A particle in a wavy disc with the harmonics 1 and 4

A hard wall follows (0.6ρ cos t, ρ sin t), with ρ = 1 + 0.15 cos t + 0.05 cos 4t. Bound the lowest eigenvalue λ of the continuum −∇² inside.

Bounds, including those on the sums u and v, are rounded outwards (lower ones down, upper ones up). Percentages come from the printed bounds.

The area is 0.6075π, so Faber–Krahn gives λ ≥ 9.519. In polar coordinates, these two sums solve −∇²ψ = k²ψ exactly, for k = 3.23 and 3.32:

u = J₀(3.23r) + 0.39 J₁(3.23r) cos θ − 0.58 J₂(3.23r) cos 2θ − 0.14 J₃(3.23r) cos 3θ + 0.67 J₄(3.23r) cos 4θ
v = J₀(3.32r) + 0.4 J₁(3.32r) cos θ − 0.51 J₂(3.32r) cos 2θ − 0.21 J₃(3.32r) cos 3θ + 0.61 J₄(3.32r) cos 4θ

Along the part of the wall that symmetry doesn't repeat, with each term rounded to three decimals and left out if that gives zero:

t | r, θ | u on the wall | v on the wall
0° | 0.720, 0.0° | 0.042 + 0.209 − 0.243 − 0.026 + 0.039 = 0.021 | 0.008 + 0.209 − 0.219 − 0.041 + 0.039 = −0.004
15° | 0.743, 24.1° | 0.003 + 0.185 − 0.167 − 0.008 − 0.005 = 0.008 | −0.031 + 0.185 − 0.150 − 0.013 − 0.005 = −0.014
30° | 0.797, 43.9° | −0.084 + 0.134 − 0.010 + 0.021 − 0.054 = 0.007 | −0.118 + 0.132 − 0.009 + 0.034 − 0.054 = −0.015
45° | 0.871, 59.0° | −0.190 + 0.081 + 0.131 + 0.038 − 0.040 = 0.020 | −0.221 + 0.078 + 0.116 + 0.061 − 0.040 = −0.006
60° | 0.962, 70.9° | −0.295 + 0.038 + 0.222 + 0.039 + 0.023 = 0.027 | −0.319 + 0.034 + 0.194 + 0.060 + 0.023 = −0.008
75° | 1.041, 80.9° | −0.357 + 0.012 + 0.261 + 0.024 + 0.099 = 0.039 | −0.374 + 0.010 + 0.225 + 0.037 + 0.097 = −0.005
90° | 1.050, 90.0° | −0.363 + 0.273 + 0.126 = 0.036 | −0.378 + 0.235 + 0.123 = −0.020
105° | 0.965, 99.1° | −0.297 − 0.018 + 0.268 − 0.021 + 0.080 = 0.012 | −0.321 − 0.017 + 0.234 − 0.033 + 0.079 = −0.058
120° | 0.825, 109.1° | −0.126 − 0.058 + 0.212 − 0.029 + 0.014 = 0.013 | −0.159 − 0.056 + 0.190 − 0.046 + 0.014 = −0.057
135° | 0.696, 121.0° | 0.084 − 0.110 + 0.110 − 0.024 − 0.019 = 0.041 | 0.050 − 0.111 + 0.100 − 0.038 − 0.019 = −0.018
150° | 0.609, 136.1° | 0.242 − 0.163 − 0.008 − 0.012 − 0.021 = 0.038 | 0.211 − 0.166 − 0.007 − 0.019 − 0.022 = −0.003
165° | 0.559, 155.9° | 0.337 − 0.207 − 0.119 + 0.004 − 0.002 = 0.013 | 0.308 − 0.213 − 0.109 + 0.007 − 0.002 = −0.009
180° | 0.540, 180.0° | 0.372 − 0.226 − 0.170 + 0.013 + 0.014 = 0.003 | 0.344 − 0.233 − 0.155 + 0.021 + 0.014 = −0.009

A fine grid with a bound on the second derivative proves u ≥ 0.0030 and v ≤ −0.0022 on the whole wall. As v(0) = 1, a nodal domain of v lies inside, so λ ≤ 3.32² = 11.0224. If u were negative somewhere inside, that nodal domain would have the level 3.23², and so by Faber–Krahn an area of at least 0.5543π. For r ≤ 0.25, |Jₘ(x)| ≤ (x/2)ᵐ/m! gives u ≥ J₀(0.8075) − 0.208 > 0. The remaining area 0.545π is too small. So u is positive, and by Barta λ ≥ 3.23² = 10.4329. Linear programs for the coefficients, which must leave a margin for the gaps in the grid, give:

highest order | lower | upper | gap/upper | time
0 | 5.1 | 19.9 | 74% | 0.3 s
1 | 5.2 | 14.3 | 64% | 0.5 s
2 | 9.7 | 11.6 | 16% | 0.4 s
4 | 10.50 | 10.95 | 4.1% | 0.5 s
7 | 10.70 | 10.82 | 1.1% | 0.7 s
11 | 10.748 | 10.769 | 0.20% | 1.2 s
17 | 10.7532 | 10.7630 | 0.091% | 1.8 s

The best lower bound, 10.7532, beats Faber–Krahn by 13%.